Which solvable potential comes closest to a Coulomb potential with core polarization?

In the continuum in three dimensions, H = −½∇² + V(r) in atomic units, with V(r) = −1/r − 10/(r² + 1)². With n radial nodes, bound the levels (n = 1, ℓ = 2), (n = 2, ℓ = 1), (n = 0, ℓ = 4) and (n = 2, ℓ = 3) by pointwise comparison with solvable potentials. Errors, in brackets, are relative to the binding energy.

Bounds are rounded outwards (lower ones down, upper ones up). Errors and the gap come from the printed numbers.

Let U be V plus the centrifugal term. If U − W ≥ c everywhere, min–max puts each level above c plus W's level, and U − W ≤ c puts it below. Each c is proved in interval arithmetic, for rounded parameters. Only some of the forms tried are listed. On each side the last is the best, leaving aside any that barely improves on a simpler one. Errors are measured from the middle of the node count's interval.

For n = 1, ℓ = 2, U = −1/r − 10/(r² + 1)² + 3/r², and a validated node count gives −0.03735 < E < −0.03734.
- The Kratzer form, W = ½[s(s − 1)/r² − b/r], has the level ½[−b²/(2n + 2s)²]. With s = 1.11 and b = 1.13: W = 0.06105/r² − 0.565/r and U − W ≥ −0.01642, tightest at r ≈ 13. Adding ½[−(1.13/4.22)²] ≈ −0.03585 gives E ≥ −0.0523 (40%).
- The oscillator form, W = ½[s(s − 1)/r² + b²r²], has the level ½[b(4n + 2s + 1)]. With s = 3 and b = 0.00609: W = 3/r² + 0.00001854405r² and U − W ≤ −0.05003, tightest at r ≈ 30. Adding ½[0.00609·11] ≈ 0.03350 gives E ≤ −0.0165 (56%).
- Coulomb, with s = 3 and b = 2: W = 3/r² − 1/r and U − W ≤ 0, tightest at r = ∞. Adding ½[−(2/8)²] ≈ −0.03125 gives E ≤ −0.0312 (16%).
- From above, the search found no gain from moving s away from 3 in the oscillator form.
The gap is 57%. This is how far the two best curves lie from U:
r | 2.2 | 7.2 | 17 | 23 | 30
probability inside r | 2% | 15% | 49% | 84% | 98%
Kratzer, below | 0.1327 | 0.0091 | 0.0009 | 0.0030 | 0.0052
Coulomb, above | 0.2932 | 0.0036 | 0.0001 | 0.00004 | 0.00001

For n = 2, ℓ = 1, U = −1/r − 10/(r² + 1)² + 1/r², and a validated node count gives −0.05815 < E < −0.05814.
- The Eckart form, W = ½[s(s − 1)α²/sinh²(αr) − bα coth(αr)], has the level ½[−b²/(2n + 2s)² − α²(n + s)²] if b > 2α(n + s)². With α = 0.29, s = 2 and b = 10.1: W = 0.0841/sinh²(0.29r) − 1.4645 coth(0.29r) and U − W ≥ 1.37765, tightest at r ≈ 8.4. Adding ½[−(10.1/8)² − 1.16²] ≈ −1.469753 gives E ≥ −0.0922 (59%).
- Coulomb, with s = 2 and b = 2: W = 1/r² − 1/r and U − W ≤ 0, tightest at r = ∞. Adding ½[−(2/8)²] ≈ −0.03125 gives E ≤ −0.0312 (46%).

For n = 0, ℓ = 4, U = −1/r − 10/(r² + 1)² + 10/r², and a validated node count gives −0.0200510 < E < −0.0200509.
- Kratzer, with s = 4.34 and b = 1.55: W = 7.2478/r² − 0.775/r and U − W ≥ −0.004628, tightest at r ≈ 24. Adding ½[−(1.55/8.68)²] ≈ −0.015944 gives E ≥ −0.02058 (2.6%).
- The Pöschl–Teller form, W = ½[α²s(s − 1)/sinh²(αr) − α²b(b + 1) sech²(αr)], has the level ½[−α²(b − s − 2n)²] if b > s + 2n. With α = 0.04, s = 3.35 and b = 5.84: W = 0.006298/sinh²(0.04r) − 0.03195648 sech²(0.04r) and U − W ≥ −0.015273, tightest at r ≈ 16 and 32. Adding ½[−(0.04·2.49)²] ≈ −0.004960 gives E ≥ −0.02024 (0.94%).
- Oscillator, with s = 5 and b = 0.00615: W = 10/r² + 0.00001891125r² and U − W ≤ −0.05036, tightest at r ≈ 30. Adding ½[0.00615·11] ≈ 0.03383 gives E ≤ −0.0165 (18%).
- Pöschl–Teller, with α = 0.03, s = 5 and b = 11.3: W = 0.009/sinh²(0.03r) − 0.0625455 sech²(0.03r) and U − W ≤ 0.0001, tightest at r ≈ 27 and ∞. Adding ½[−(0.03·6.3)²] ≈ −0.01786 gives E ≤ −0.0177 (12%).
- Coulomb, with s = 5 and b = 2: W = 10/r² − 1/r and U − W ≤ 0, tightest at r = ∞. Adding ½[−(2/10)²] ≈ −0.0200000 gives E ≤ −0.020000 (0.25%).

For n = 2, ℓ = 3, U = −1/r − 10/(r² + 1)² + 6/r², and a validated node count gives −0.014025 < E < −0.014024.
- Kratzer, with s = 3.13 and b = 1.67: W = 3.33345/r² − 0.835/r and U − W ≥ −0.00257, tightest at r ≈ 32. Adding ½[−(1.67/10.26)²] ≈ −0.01325 gives E ≥ −0.0159 (13%).
- Pöschl–Teller, with α = 0.036, s = 2.15 and b = 7.86: W = 0.00160218/sinh²(0.036r) − 0.0451264608 sech²(0.036r) and U − W ≥ −0.013114, tightest at r ≈ 10 and 50. Adding ½[−(0.036·1.71)²] ≈ −0.001895 gives E ≥ −0.01501 (7.0%).
- Oscillator, with s = 4 and b = 0.00163: W = 6/r² + 0.00000132845r² and U − W ≤ −0.02077, tightest at r ≈ 72. Adding ½[0.00163·17] ≈ 0.01386 gives E ≤ −0.0069 (51%).
- Pöschl–Teller, with α = 0.014, s = 4 and b = 17.2: W = 0.001176/sinh²(0.014r) − 0.03067792 sech²(0.014r) and U − W ≤ 0.00001, tightest at r ≈ 56 and ∞. Adding ½[−(0.014·9.2)²] ≈ −0.00829 gives E ≤ −0.0082 (42%).
- Coulomb, with s = 4 and b = 2: W = 6/r² − 1/r and U − W ≤ 0, tightest at r = ∞. Adding ½[−(2/12)²] ≈ −0.013889 gives E ≤ −0.01388 (1.0%).

By these comparisons, the step from (n = 2, ℓ = 1) up to (n = 1, ℓ = 2) is between −0.022 and 0.061, which leaves their order open.